Order of two Bloch levels at X in a tetragonal lattice with space group P4mm

A particle in the infinite continuum has H = −∇² + V, with

V = −0.3 C₁ − 0.5 C₂ − 0.3 C₃
C₁ = cos z
C₂ = sin z
C₃ = cos x cos z + cos y cos z

The coordinates are the phases bᵢ·r of the cell's reciprocal basis, so ∇² = ∂x² + ∂y² + 0.75∂z², with energies in units of ħ²b₁²/2m. Reciprocal vectors G = (h, j, l) have integer entries, and |G|² = h² + j² + 0.75l².

At Bloch vector k = (1/2, 0, 0), sector A is even under (x, y, z) → (−x, y, z) and (x, −y, z). Sector B is even under (x, −y, z), and odd under (−x, y, z). Bound their lowest levels, E_A and E_B, and Δ = E_B − E_A.

Bounds are rounded outwards (lower ones down, upper ones up). Percentages, and bounds on Δ for this V, come from the printed numbers.

Term by term V ≥ −(0.3×1 + 0.5×1 + 0.3×2) = −1.4, and subdividing the cell proves V ≥ v = −1.03.

Sector A has symmetrized waves of kinetic energy 0.25, 1, 1, …, of which nine are needed.

function | kinetic energy t | mean square
f₁ = cos(x/2) | 0.25 | 1/2
f₂ = cos(x/2) cos z | 1 | 1/4
f₃ = cos(x/2) sin z | 1 | 1/4
f₄ = cos(x/2) cos y cos z | 2 | 1/8
f₅ = cos(3x/2) cos z | 3 | 1/4
f₆ = cos(x/2) cos 2z | 3.25 | 1/4
f₇ = cos(x/2) sin 2z | 3.25 | 1/4
f₈ = cos(x/2) cos y sin 2z | 4.25 | 1/8
f₉ = cos(3x/2) sin 2z | 5.25 | 1/4

C₁f₁ = f₂
C₂f₁ = f₃
C₃f₁ = (1/2) f₂ + f₄ + (1/2) f₅
Vf₁ = −0.45 f₂ − 0.5 f₃ − 0.3 f₄ − 0.15 f₅
C₁f₃ = (1/2) f₇
C₂f₃ = (1/2) f₁ − (1/2) f₆
C₃f₃ = (1/4) f₇ + (1/2) f₈ + (1/4) f₉
Vf₃ = −0.25 f₁ + 0.25 f₆ − 0.225 f₇ − 0.15 f₈ − 0.075 f₉

So f₁ has energy θ = 0.25, and squared couplings (after normalization) w₂ = 0.45²/2 = 0.10125, w₃ = 0.5²/2 = 0.125, w₄ = 0.3²/4 = 0.0225 and w₅ = 0.15²/2 = 0.01125. Orthogonal to f₁ and f₃, H ≥ t + v ≥ 1 − 1.03 = −0.03. So E = −0.28 is a lower bound if the Schur complement of H − E on f₁ and f₃ is nonnegative. Each other function lowers that by at most the product of its couplings over t + v − E, which leaves 1/2 × [[a, b], [b, c]], with
a = 0.53 − 0.10125/0.25 − 0.0225/1.25 − 0.01125/2.25 ≥ 0.102
c = 0.64 − 0.0565625/2.5 − 0.005625/3.5 − 0.0028125/4.5 ≥ 0.6151
b = −0.25
As a > 0 and ac ≥ b², E_A ≥ −0.28. From above, f₁ + u f₃ has energy (0.25 − 0.5 u + 0.5 u²)/(1 + 0.5 u²), and u = 0.56 gives E_A ≤ 0.110.

Sector B starts at t = 0.25, 1, 1, …, of which nine are needed.

function | t | mean square
g₁ = sin(x/2) | 0.25 | 1/2
g₂ = sin(x/2) sin z | 1 | 1/4
g₃ = sin(x/2) cos z | 1 | 1/4
g₄ = sin(x/2) cos y cos z | 2 | 1/8
g₅ = sin(3x/2) cos z | 3 | 1/4
g₆ = sin(x/2) sin 2z | 3.25 | 1/4
g₇ = sin(x/2) cos 2z | 3.25 | 1/4
g₈ = sin(x/2) cos y sin 2z | 4.25 | 1/8
g₉ = sin(3x/2) sin 2z | 5.25 | 1/4

C₁g₁ = g₃
C₂g₁ = g₂
C₃g₁ = −(1/2) g₃ + g₄ + (1/2) g₅
Vg₁ = −0.5 g₂ − 0.15 g₃ − 0.3 g₄ − 0.15 g₅
C₁g₂ = (1/2) g₆
C₂g₂ = (1/2) g₁ − (1/2) g₇
C₃g₂ = −(1/4) g₆ + (1/2) g₈ + (1/4) g₉
Vg₂ = −0.25 g₁ − 0.075 g₆ + 0.25 g₇ − 0.15 g₈ − 0.075 g₉

Here θ = 0.25, and w₂ = 0.5²/2 = 0.125, w₃ = 0.15²/2 = 0.01125, w₄ = 0.3²/4 = 0.0225 and w₅ = 0.15²/2 = 0.01125. Keeping g₁ and g₂, with E = −0.089 below 1 − 1.03:
a = 0.339 − 0.01125/0.059 − 0.0225/1.059 − 0.01125/2.059 ≥ 0.1216
c = 0.5445 − 0.0340625/2.309 − 0.005625/3.309 − 0.0028125/4.309 ≥ 0.5273
b = −0.25
As a > 0 and ac ≥ b², E_B ≥ −0.089. From above, g₁ + u g₂ has energy (0.25 − 0.5 u + 0.5 u²)/(1 + 0.5 u²), and u = 0.56 gives E_B ≤ 0.110.

So far −0.199 ≤ Δ ≤ 0.39, which leaves the order open. Now let P project on a sector's n functions of least kinetic energy, listed above or not. Ritz's upper bound ignores the rest. Schur's lower bound keeps the couplings to them, but lowers V to −1.03 among them. Aronszajn's lowers W = V + 1.03 ≥ 0 to WP(PWP)⁻¹PW, and also bounds the second level, which Temple's inequality needs.

sector | n | Ritz (upper) | Schur | Aronszajn | Temple | (upper − best lower)/splitting | time
A | 1 | 0.25 | −0.40 | −0.26 | no bound | 587% | 5 ms
A | 3 | 0.020 | −0.025 | −0.020 | −0.247 | 46% | 4 ms
A | 7 | 0.006 | −0.012 | −0.010 | −0.040 | 18% | 4 ms
A | 17 | −0.00547 | −0.00602 | −0.00600 | −0.00829 | 0.61% | 4 ms
A | 38 | −0.0059158 | −0.0059222 | −0.0059220 | −0.0059759 | 0.0071% | 6 ms
A | 88 | −0.00592143 | −0.00592145 | −0.00592145 | −0.00592149 | 2.3×10⁻⁵% | 17 ms
B | 1 | 0.25 | −0.30 | −0.21 | no bound | 530% | 5 ms
B | 3 | 0.099 | 0.064 | 0.066 | −0.257 | 38% | 4 ms
B | 7 | 0.089 | 0.077 | 0.077 | 0.058 | 14% | 4 ms
B | 17 | 0.08122 | 0.08081 | 0.08082 | 0.07903 | 0.46% | 5 ms
B | 38 | 0.0808914 | 0.0808874 | 0.0808874 | 0.0808504 | 0.0046% | 7 ms
B | 88 | 0.08088787 | 0.08088786 | 0.08088786 | 0.08088784 | 1.2×10⁻⁵% | 16 ms

Hence 0.08680929 ≤ Δ ≤ 0.08680932, and A is lower. Among all the levels at this k (uncertified), E_A is band 1 and E_B is band 2.

First-order perturbation theory gives Δ = 0, missing the splitting. Second order gives 0.25 − 0.22625/0.75 − 0.0225/1.75 − 0.01125/2.75 ≈ −0.0686 for A, which is provably too low, by about 72% of |Δ|. For B it gives 0.25 − 0.13625/0.75 − 0.0225/1.75 − 0.01125/2.75 ≈ 0.0514, which is provably too low, by about 34% of |Δ|.

By Hellmann–Feynman, ⟨C⟩ is a level's slope in that term's amplitude. Every term has mean 0 in f₁ and g₁. The means in the converged states are uncertified, and the last column is proved.

term | mean in state A | in state B | Δ without the term
C₁ | 0.41 | 0.16 | [−0.000001, 0.000001]
C₂ | 0.42 | 0.48 | [0.108, 0.109]
C₃ | 0.33 | 0.02 | [−0.000001, 0.000001]